Lowest energy at 3 flux quanta per cell in a rectangular lattice with plane group p2mm

A spinless charge in the infinite plane has H = (−i∇ − A)² + V, with

V = −0.1 C₁ − 0.1 C₂ − 0.05 C₃
C₁ = cos x
C₂ = cos x cos y
C₃ = cos 2x

The coordinates are the phases bᵢ·r of the cell's reciprocal basis, so ∇² = ∂x² + 1.5∂y², with energies in units of ħ²b₁²/2m. Reciprocal vectors G = (h, j) have integer entries, and |G|² = h² + 1.5j². Lengths are in units of 1/b₁. The field B = curl A is uniform, and B times the cell's area is 2π × 3. Bound the bottom E₀ of the spectrum.

Bounds are rounded outwards (lower ones down, upper ones up) unless marked ≈, and the factors exp(−X/2) and √(1 − exp(−X)) below are rounded up. Percentages come from the printed numbers.

The cell's area is 4π²/√1.5, so B ≈ 0.5847726, and without V the Landau levels are (2n + 1)B. Term by term, V ≥ v = −(0.1×1 + 0.1×1 + 0.05×1) = −0.25. Hence E₀ ≥ B + v ≥ 0.3347. By the diamagnetic inequality, E₀ is also at least its value with no field, which plane waves put above −0.0066. To mix the two, let K = (−i∇ − A)² ≥ B and write H = 0.9K + (0.1K + V). The bracket is at least the bottom of −0.1∇² + V, which plane waves put above −0.0674. So E₀ ≥ 0.9B − 0.0674 ≥ 0.4588, better than either.

Let P project on the lowest Landau level. It turns a wave exp(iG·r) into exp(−X/2) times a unitary, with X = |G|²/2B. These are the waves of V and V²:

wave | G² | sum of coefficients' sizes ≤ | X | exp(−X/2) ≤
C₁ | 1 | 1 | 0.855 | 0.653
C₂ | 2.5 | 1 | 2.14 | 0.344
C₃ | 4 | 1 | 3.42 | 0.181
C₄ = cos y | 1.5 | 1 | 1.283 | 0.527
C₅ = cos 2x cos y | 5.5 | 1 | 4.70 | 0.096
C₆ = cos 2y | 6 | 1 | 5.13 | 0.077
C₇ = cos 3x | 9 | 1 | 7.70 | 0.022
C₈ = cos 2x cos 2y | 10 | 1 | 8.55 | 0.014
C₉ = cos 3x cos y | 10.5 | 1 | 8.98 | 0.012
C₁₀ = cos 4x | 16 | 1 | 13.7 | 0.002

So ‖PVP‖ ≤ 0.1×0.653 + 0.1×0.344 + 0.05×0.181 = 0.10875. Each wave leaks out of the level with amplitude √(1 − exp(−X)), so the squared coupling to higher levels is at most (0.1×0.759 + 0.1×0.94 + 0.05×0.984)² ≤ 0.0481. It's also at most ‖PV²P‖, and
V² = 0.00875 + 0.005 C₁ + 0.005 C₂ + 0.0075 C₃ + 0.01 C₄ + 0.01 C₅ + 0.0025 C₆ + 0.005 C₇ + 0.0025 C₈ + 0.005 C₉ + 0.00125 C₁₀
makes that at most 0.00875 + 0.005×0.653 + 0.005×0.344 + 0.0075×0.181 + 0.01×0.527 + 0.01×0.096 + 0.0025×0.077 + 0.005×0.022 + 0.0025×0.014 + 0.005×0.012 + 0.00125×0.002 ≤ 0.0218. The two blocks of H are at least B − 0.10875 ≥ 0.47602 and 3B + v ≥ 1.50431. The 2×2 matrix with that diagonal and squared coupling 0.0218 gives E₀ ≥ 0.4552, which is no improvement. From above, the level's Gaussian state damps each wave by exp(−X). Centred at (0, 0)π, where C₁ ≈ 1.00, C₂ ≈ 1.00 and C₃ ≈ 1.00, it gives E₀ ≤ 0.5289.

The unitaries for (1, 0) and (0, 1) commute up to exp(±2πi × 1/3), so they reduce to 3×3 clock and shift matrices, times phases exp(iθ₁) and exp(iθ₂). Now let P keep N levels. At each θ, Ritz's method gives an upper bound. Any E < (2N + 1)B + v is a lower one if no eigenvalue falls below it on subtracting [PV²P − (PVP)²]/[(2N + 1)B + v − E] (Schur). The best state's energy is stationary in θ, so a grid of half-spacing δ misses it by at most ½Σ|V(G)|(|h| + |j|)²δ² ≈ 0.350δ², an allowance that the lower bounds include.

N | (2N + 1)B + v | E₀ ≥ | E₀ ≤ | width/(B − E₀) | allowance for θ | time
1 | 1.50 | 0.5002 | 0.5090 | 11% | 0.00013 | 0.3 s
2 | 2.67 | 0.5044 | 0.5080 | 4.5% | 1.5×10⁻⁵ | 0.5 s
4 | 5.01 | 0.50509 | 0.50545 | 0.45% | 1.5×10⁻⁵ | 0.7 s
8 | 9.69 | 0.505149 | 0.505172 | 0.029% | 1.5×10⁻⁵ | 0.95 s
20 | 23.73 | 0.505149 | 0.505165 | 0.020% | 1.5×10⁻⁵ | 3.2 s

So 0.505149 ≤ E₀ ≤ 0.505165, and the lattice lowers the energy by between 0.079607 and 0.079624. The lowest level's upper bound alone finds 95% of the proved 0.079607. At other fields:

flux quanta | B | E₀ | B − E₀
0 | 0 | [−0.0066, −0.0065] | [0.0065, 0.0066]
2 | 0.38985 | [0.3284, 0.3288] | [0.0610, 0.0615]
3 | 0.5847726 | [0.505149, 0.505165] | [0.079607, 0.079624]
6 | 1.16955 | [1.0499, 1.0503] | [0.1192, 0.1197]